Is Seidl's plan optimal for four electrons with a softened Coulomb repulsion?

On a continuous line, the unit cells from x = 0 to 7 have constant densities ρ = A 0.15, B 0.2, C 0.35, D 0.55, E 0.85, F 0.95, G 0.95. Pairs at distance d repel with w = 1/√(d² + 2.25). V is the least mean repulsion of any plan, a joint distribution of the 4 positions with density ρ.

Bounds on V are rounded outwards (lower ones down, upper ones up), and percentages come from the printed numbers. Numbers after “at least” are rounded down, and those after “within” up, as is the constant κ.

With ∫xρ = 18.4 and ∫x²ρ ≈ 95.83, the mean d² of a pair is at most about (2/3)(95.83 − 338.56/4) = 7.46, which would need a fixed centre of mass. As w is falling and convex in d², V ≥ 1.925.

The running totals of ρ are 0.15, 0.35, 0.7, 1.25, 2.1, 3.05, 4. Seidl's plan puts particles where they reach t, t + 1, t + 2 and t + 3, for t uniform in (0, 1), moving linearly through
t | positions | repulsion, at the unrounded positions
0 | 0, 3.55, 4.88, 5.95 | 2.013
0.05 | 0.33, 3.64, 4.94, 6 | 2.057
0.1 | 0.67, 3.73, 5, 6.05 | 2.106
0.15 | 1, 3.82, 5.05, 6.11 | 2.159
0.25 | 1.5, 4, 5.16, 6.21 | 2.246
0.35 | 2, 4.12, 5.26, 6.32 | 2.334
0.7 | 3, 4.53, 5.63, 6.68 | 2.512
1 | 3.55, 4.88, 5.95, 7 | 2.591
Integrating over t gives V ≤ 2.37353. The plan would be optimal if w were convex in d, but w is concave below d ≈ 1.06. The tangent at d = 1.91 stays under w down to 0, and using it on that stretch makes w convex and gives V ≥ 2.33541. The two differ because neighbours come within 1.06.

A plan on cell centres becomes a continuous one, with the same distances, when all particles slide together across their cells. This one gives V ≤ 2.415:
probability | cells | d | repulsion, rounded
0.05 | ADFF | 3, 5, 5, 2, 2, 0 | 0.298 + 0.192 + 0.192 + 0.400 + 0.400 + 0.667 = 2.149
0.1 | ADFG | 3, 5, 6, 2, 3, 1 | 0.298 + 0.192 + 0.162 + 0.400 + 0.298 + 0.555 = 1.905
0.1 | BDFG | 2, 4, 5, 2, 3, 1 | 0.400 + 0.234 + 0.192 + 0.400 + 0.298 + 0.555 = 2.079
0.1 | BEEG | 3, 3, 5, 0, 2, 2 | 0.298 + 0.298 + 0.192 + 0.667 + 0.400 + 0.400 = 2.255
0.35 | CEFG | 2, 3, 4, 1, 2, 1 | 0.400 + 0.298 + 0.234 + 0.555 + 0.400 + 0.555 = 2.442
0.3 | DEFG | 1, 2, 3, 1, 2, 1 | 0.555 + 0.400 + 0.298 + 0.555 + 0.400 + 0.555 = 2.763

For a lower bound, take any plan and round each coordinate up or down at random, independently and without bias, to a mesh of spacing h. That adds a variance of h²/6 on average, so if w″ ≤ κ the repulsion rises by at most κh²/6 for each pair, or κh² in all. Here w″ peaks at d² = 3.375, and κ = 0.06 suffices. Whatever the plan, each cell's weight goes equally to its ends, giving node occupations m. So for any potential u on the nodes, the rounded plan costs at least the mesh bound, Σmu + min(repulsion − Σu), minimized over all their configurations. For h = 1, with an optimal u rounded:
x = 0, 1, 2, 3, 4, 5, 6, 7: m = 0.075, 0.175, 0.275, 0.45, 0.7, 0.9, 0.95, 0.475; u = 0, 0.136, 0.332, 0.615, 0.901, 0.977, 0.883, 0.596
Rounded down, Σmu is 3.0238 and the minimum is −0.6644, with particles at 3, 4, 6 and 6.

Finer meshes, with upper bounds from sliding plans across cells of side h (the best of which stands for V in gap/V), give
h | nodes | mesh bound | κh², rounded up | V ≥ | V ≤ | gap/V | time
1 | 8 | 2.359 | 0.060 | 2.299 | 2.415 | 4.9% | <0.01 s
1/2 | 15 | 2.3724 | 0.0150 | 2.3574 | 2.3848 | 1.2% | 0.01 s
1/4 | 29 | 2.3715 | 0.0038 | 2.3677 | 2.3762 | 0.36% | 0.04 s
1/8 | 57 | 2.37240 | 0.00094 | 2.37146 | 2.37331 | 0.078% | 0.3 s
1/16 | 113 | 2.37249 | 0.00024 | 2.37225 | 2.37280 | 0.023% | 3 s

In the finest mesh plan, particles can coincide, and the centre of mass has variance 0.22, against 0.24 in Seidl's. A particle's mean distance to its nearest neighbour, by its cell, is (uncertified)
cell | A | B | C | D | E | F | G
Seidl's plan | 3.18 | 2.48 | 1.82 | 1.35 | 1.11 | 1.05 | 1.05
mesh plan | 3.18 | 2.48 | 1.85 | 1.35 | 1.07 | 0.94 | 1.11

The best of these bounds are 2.37225 ≤ V ≤ 2.37280, so Seidl's plan is too high by at least 0.030%. Changing the range in w = 1/√(d² + s), and taking the better of the mesh h = 1/8 and the bounds from Seidl's plan:
s | V ≥ | V ≤ | Seidl's plan | which is
0.25 | 3.1752 | 3.1753 | 3.1753 | optimal, as the tangent at d = 0.64 leaves w unchanged at all its distances
1 | 2.7622 | 2.7652 | 2.7652 | within 0.11%, but not proved optimal
6.25 | 1.79116 | 1.79184 | 1.79879 | too high by at least 0.38%
20.25 | 1.1708 | 1.1711 | 1.1766 | too high by at least 0.46%